Building the Kantorovich potential of three electrons on 7 sites of a triangular lattice

A finite lattice model has three electrons, at most one per site. Along two unit vectors at 60°, the sites are A (1,0), B (0,1), C (2,1), D (0,2), E (1,2), F (0,3), G (1,3):

   A
  B   C
   D E
    F G

The softened Coulomb pair energy 120/(r + 1) is rounded to w = 60, 44, 40, 33, 30 at squared distances r² = 1, 3, 4, 7, 9. The mean occupations are ρ = A 0.2, B 0.25, C 0.4, D 0.4, E 0.95, F 0.4, G 0.4. A plan is a mixture of configurations (lists of occupied sites) with these means, and V is the least mean repulsion of any plan. No quantum state with these occupations has less.

The pair energies are
   B  C  D  E  F  G
A 60 44 44 40 33 30
B    40 60 44 40 33
C       44 60 40 44
D          60 60 44
E             60 60
F                60

Given any potential u on the sites, call a configuration's repulsion minus its sum of u its net energy. If c is the lowest of the 35 net energies, averaging gives V ≥ c + Σ u_i ρ_i. Start from the Fermi–Amaldi potential, 2/3 of Σ_{j≠i} w_ij ρ_j, rounded: u = A 76, B 82, C 85, D 93, E 77, F 92, G 87. The lowest is BCF, with c = 120 − 82 − 85 − 92 = −139, so V ≥ −139 + 251.65 = 112.65.

If every lowest configuration has at most k electrons in a set S, but ρ(S) > k, raising u on S by δ gains δ(ρ(S) − k), until a fuller configuration ties. Each step scans many sets for an S with a large gain. It lists the configurations that are lowest, then one that ties with them soonest and its present net energy.
1. S = E has ρ = 0.95 but gets none from BCF. AEF has 1 there, at 133 − 76 − 77 − 92 = −112, so δ = 27. Now u = (76, 82, 85, 93, 104, 92, 87), c = −139, V ≥ 138.3.
2. S = CDE has ρ = 1.75 but gets 1 from AEF, BCF. CDG has 2 there, at 132 − 85 − 93 − 87 = −133, so δ = 6. Now u = (76, 82, 91, 99, 110, 92, 87), c = −145, V ≥ 142.8.
3. S = CE has ρ = 1.35 but gets 1 from AEF, BCF, CDG. BCE has 2 there, at 144 − 82 − 91 − 110 = −139, so δ = 6. Now u = (76, 82, 97, 99, 116, 92, 87), c = −151, V ≥ 144.9.
4. S = DEFG has ρ = 2.15 but gets at most 2 from AEF, BCE, BCF, CDG. DEG has 3 there, at 164 − 99 − 116 − 87 = −138, so δ = 13. Now u = (76, 82, 97, 112, 129, 105, 100), c = −177, V ≥ 146.85.
5. S = BCE has ρ = 1.6 but gets 1 from AEF, CDG, DEG. BEG has 2 there, at 137 − 82 − 129 − 100 = −174, so δ = 3. Now u = (76, 85, 100, 112, 132, 105, 100), c = −180, V ≥ 148.65.
6. S = CEFG has ρ = 2.15 but gets 2 from AEF, BEG, CDE, CDG, DEG. CEF has 3 there, at 160 − 100 − 132 − 105 = −177, so δ = 3. Now u = (76, 85, 103, 112, 135, 108, 103), c = −186, V ≥ 149.1.
7. S = BDF has ρ = 1.05 but gets 1 from AEF, BEG, CDE, CDG, CEF, DEG. BEF has 2 there, at 144 − 85 − 135 − 108 = −184, so δ = 2. Now u = (76, 87, 103, 114, 135, 110, 103), c = −188, V ≥ 149.2.

The lowest configurations can now be mixed into ρ, and such a plan attains the bound:
probability | configuration | repulsion | sum of u
0.2 | AEF | 40 + 33 + 60 = 133 | 321
0.2 | BEG | 44 + 33 + 60 = 137 | 325
0.2 | CDE | 44 + 60 + 60 = 164 | 352
0.15 | CEF | 60 + 40 + 60 = 160 | 348
0.15 | DEG | 60 + 44 + 60 = 164 | 352
0.05 | BEF | 44 + 40 + 60 = 144 | 332
0.05 | CDG | 44 + 44 + 44 = 132 | 320
Hence V = 0.2·133 + 0.2·137 + 0.2·164 + 0.15·160 + 0.15·164 + 0.05·144 + 0.05·132 = 149.2, which is 39.15 below the mean field, Σ_{i<j} w_ij ρ_i ρ_j = 188.35. Relative to that 39.15, the gap was 93% initially, 16% after step 2, 6.0% after step 4 and 0.26% after step 6.

Since c doesn't depend on ρ, the same u is a tangent bound for every other density:
charge moved | tangent bound | exact | an optimal plan
0.05 from B to F | 149.2 + 0.05·23 = 150.35 | 150.35 | 0.2 AEF + 0.2 CEF + 0.2 DEG + 0.15 BEG + 0.15 CDE + 0.05 BEF + 0.05 CDG
0.2 from F to A | 149.2 − 0.2·34 = 142.4 | 143.7 | 0.3 CDE + 0.2 AEF + 0.2 BEG + 0.15 AEG + 0.05 ADE + 0.05 BCE + 0.05 CDG
0.25 from B to G | 149.2 + 0.25·16 = 153.2 | 154.8 | 0.4 DEG + 0.35 CEF + 0.2 AEG + 0.05 CFG
0.3 from G to C | 149.2 + 0.3·0 = 149.2 | 150.25 | 0.35 CDE + 0.2 AEF + 0.15 BCE + 0.15 CEF + 0.05 BEF + 0.05 BEG + 0.05 CDG